Ground-space overlaps and the gap of a qutrit chain with a matrix-product ground state

On an infinite chain with the states |0⟩, |1⟩, |2⟩, Ω has amplitudes ⋯A(s₁)A(s₂)⋯, where
A(0) = [[1,−1], [−1,−1]]
A(1) = [[1,1], [−1,1]]
A(2) = [[0,2], [1,−2]]
In H = Σhᵢ, each h projects 2 adjacent sites on the kernel of their density matrix in Ω. Bound the bulk gap Δ.

All bounds are rounded outwards (lower ones down, upper ones up). Percentages come from the printed bounds.

The entries of A(s₁)A(s₂) give the 2-site states that occur in Ω:
(1,1): 2|00⟩ + 2|01⟩ − |02⟩ + |12⟩ − 2|20⟩ − 2|21⟩ + 2|22⟩
(1,2): 4|02⟩ − 2|10⟩ + 2|11⟩ − 2|20⟩ + 2|21⟩ − 4|22⟩
(2,1): −|02⟩ − 2|10⟩ − 2|11⟩ + |12⟩ + 3|20⟩ + 3|21⟩ − 2|22⟩
(2,2): 2|00⟩ − 2|01⟩ − 4|12⟩ + |20⟩ − |21⟩ + 6|22⟩
They span 4 of 9 dimensions. Products of length 2 span all 2×2 matrices and 3 sites have exactly 4 zero-energy states. So on any longer stretch those differ only by their end indices, and Ω is the infinite chain's only one.

Lower bounds. Let εₘ be the least nonzero level of m consecutive terms with open ends. Terms more than 1 apart commute, so their products are ≥ 0, and ‖h‖ ≤ 1. Squaring the block and adding its translates, as Knabe did, then gives Δ ≥ (mεₘ − 1)/(m − 1). Gosset and Mozgunov's weights j(m + 1 − j) on the terms give (35/32)(ε₅ − 1/7) at m = 5. A semidefinite program also finds a γ for which H² − γH splits into positive m-term pieces and positive distant products, so Δ ≥ γ.
m | largest matrix | εₘ ≥ | Knabe | Gosset–Mozgunov | unknowns in the program | γ | seconds
2 | 27 | 0.3467 | none | none | 15 | 0.286 | 0.01
3 | 81 | 0.3789 | 0.0683 | 0.109 | 276 | 0.4452 | 0.1
4 | 243 | 0.3868 | 0.1824 | 0.222 | 3003 | 0.44803 | 9.5
5 | 729 | 0.3872 | 0.234 | 0.267 | – | not run | 0.3

The transfer map E(X) = ΣA(s)XA(s)ᵀ is [[2,0,0,6], [−2,0,2,−2], [−2,2,0,−2], [3,−2,−2,6]] on X₁₁,X₁₂,X₂₁,X₂₂. From (x + 2)(x − 10)(x² + 2) = 0 its top eigenvalue is λ = 10, with left eigenvector L = [[2,−1], [−1,4]] and right R = [[12,−7], [−7,16]]. The next in modulus is −2, so the correlation length is 0.621.

Inner products of n-site ground states are entries of Eⁿ:
E²: [[22,−12,−12,48], [−14,8,4,−28], [−14,4,8,−28], [32,−16,−16,62]]
E³: [[236,−120,−120,468], [−136,64,72,−276], [−136,72,64,−276], [314,−156,−156,628]]
E⁴: [[2356,−1176,−1176,4704], [−1372,696,680,−2744], [−1372,680,696,−2744], [3136,−1568,−1568,6276]]
E⁵: [[23528,−11760,−11760,47064], [−13728,6848,6880,−27448], [−13728,6880,6848,−27448], [31372,−15688,−15688,62744]]
They fix δ = ‖G_XY G_YZ − G_XYZ‖, where G projects on the zero-energy states of adjacent stretches X, Y, Z. Following Fannes, Nachtergaele and Werner, cover the chain by blocks XY of m terms, s = |X| = |Z| sites apart. Each is at least εₘ(1 − G), and those projectors add up to an operator with gap at least 1 − 2δ. Averaging over the s placements gives Δ ≥ (s/m)εₘ(1 − 2δ):
2+1+2 sites: δ ≤ 0.391, Δ ≥ (2/2)·0.3467·0.218 ≥ 0.0755
2+2+2 sites: δ ≤ 0.0888, Δ ≥ (2/3)·0.3789·0.8224 ≥ 0.207
3+2+3 sites: δ ≤ 0.0877, Δ ≥ (3/4)·0.3868·0.8246 ≥ 0.239
3+3+3 sites: δ ≤ 0.015, Δ ≥ (3/5)·0.3872·0.97 ≥ 0.225
Nachtergaele's martingale method instead sorts an excitation by the leftmost site Z at which it leaves the ground space. If YZ has n sites and m terms, X is infinite and δ√n < 1, then Δ ≥ εₘ(1 − δ√n)²/m:
∞+2+1 sites: δ ≤ 0.0897, δ√3 ≤ 0.156, Δ ≥ 0.3467·0.844²/2 ≥ 0.123
∞+3+1 sites: δ ≤ 0.0151, δ√4 ≤ 0.031, Δ ≥ 0.3789·0.969²/3 ≥ 0.118
∞+4+1 sites: δ ≤ 0.0023, δ√5 ≤ 0.006, Δ ≥ 0.3868·0.994²/4 ≥ 0.0955
∞+5+1 sites: δ ≤ 0.000514, δ√6 ≤ 0.002, Δ ≥ 0.3872·0.998²/5 ≥ 0.0771

One site has density matrix [[132,32,−87], [32,188,−257], [−87,−257,700]]/1020. A single mode Σₓe^(ikx)(Oₓ − ⟨O⟩)Ω is orthogonal to Ω, so Δ is at most its energy f/S, where f and S are the Fourier sums over all x of ⟨O₀†HOₓ⟩ and of the connected Cₓ = ⟨O₀†Oₓ⟩. Cₓ and S come from unrounded values:
O | ⟨O⟩ | C₀, C₁, C₂ | f | k | S | Δ ≤
|0⟩⟨0| | 11/85 | 814/7225, 168/7225, −3/72250 | 0.159 + 0.0454 cos k | 0 | 0.158 | 1.30
|0⟩⟨1| | 8/255 | 0.183, −0.00804, −0.00538 | 0.1846 + 0.01135 cos k | 2π/3 | 0.1962 | 0.912
|0⟩⟨2| | −29/340 | 0.679, −0.0270, 0.0172 | 0.6073 + 0.05382 cos k | π | 0.7771 | 0.713
|1⟩⟨0| | 8/255 | 0.128, −0.00804, −0.00538 | 0.164 − 0.0102 cos k | π/2 | 0.140 | 1.18
|1⟩⟨1| | 47/255 | 0.150, −0.00809, 0.00297 | 0.2218 − 0.03426 cos k | 0 | 0.1403 | 1.34
|1⟩⟨2| | −0.252 | 0.623, 0.0215, −0.0142 | 0.739 + 0.125 cos k | 2π/3 | 0.619 | 1.10
|2⟩⟨0| | −29/340 | 0.122, −0.0270, 0.0172 | 0.1228 − 0.01087 cos k | π | 0.2202 | 0.608
|2⟩⟨1| | −0.252 | 0.121, 0.0215, −0.0142 | 0.13091 + 0.061007 cos k | 2π/3 | 0.11728 | 0.857
|2⟩⟨2| | 35/51 | 560/2601, 0.0333, 0.00887 | 0.276 + 0.0789 cos k | π | 128/765 | 1.18
Optimizing a plane wave of one tensor that replaces the A's on 1, 2, 3, 4, 5 sites (8, 24, 72, 216, 648 parameters, 2 s) gives Δ ≤ 0.462, 0.44840, 0.44820, 0.44819, 0.44819 at k = π.

So 0.44803 ≤ Δ ≤ 0.44819, a width of 0.036% of the upper bound. Overlapping blocks reach 53% of the upper bound, and the martingale method 27%.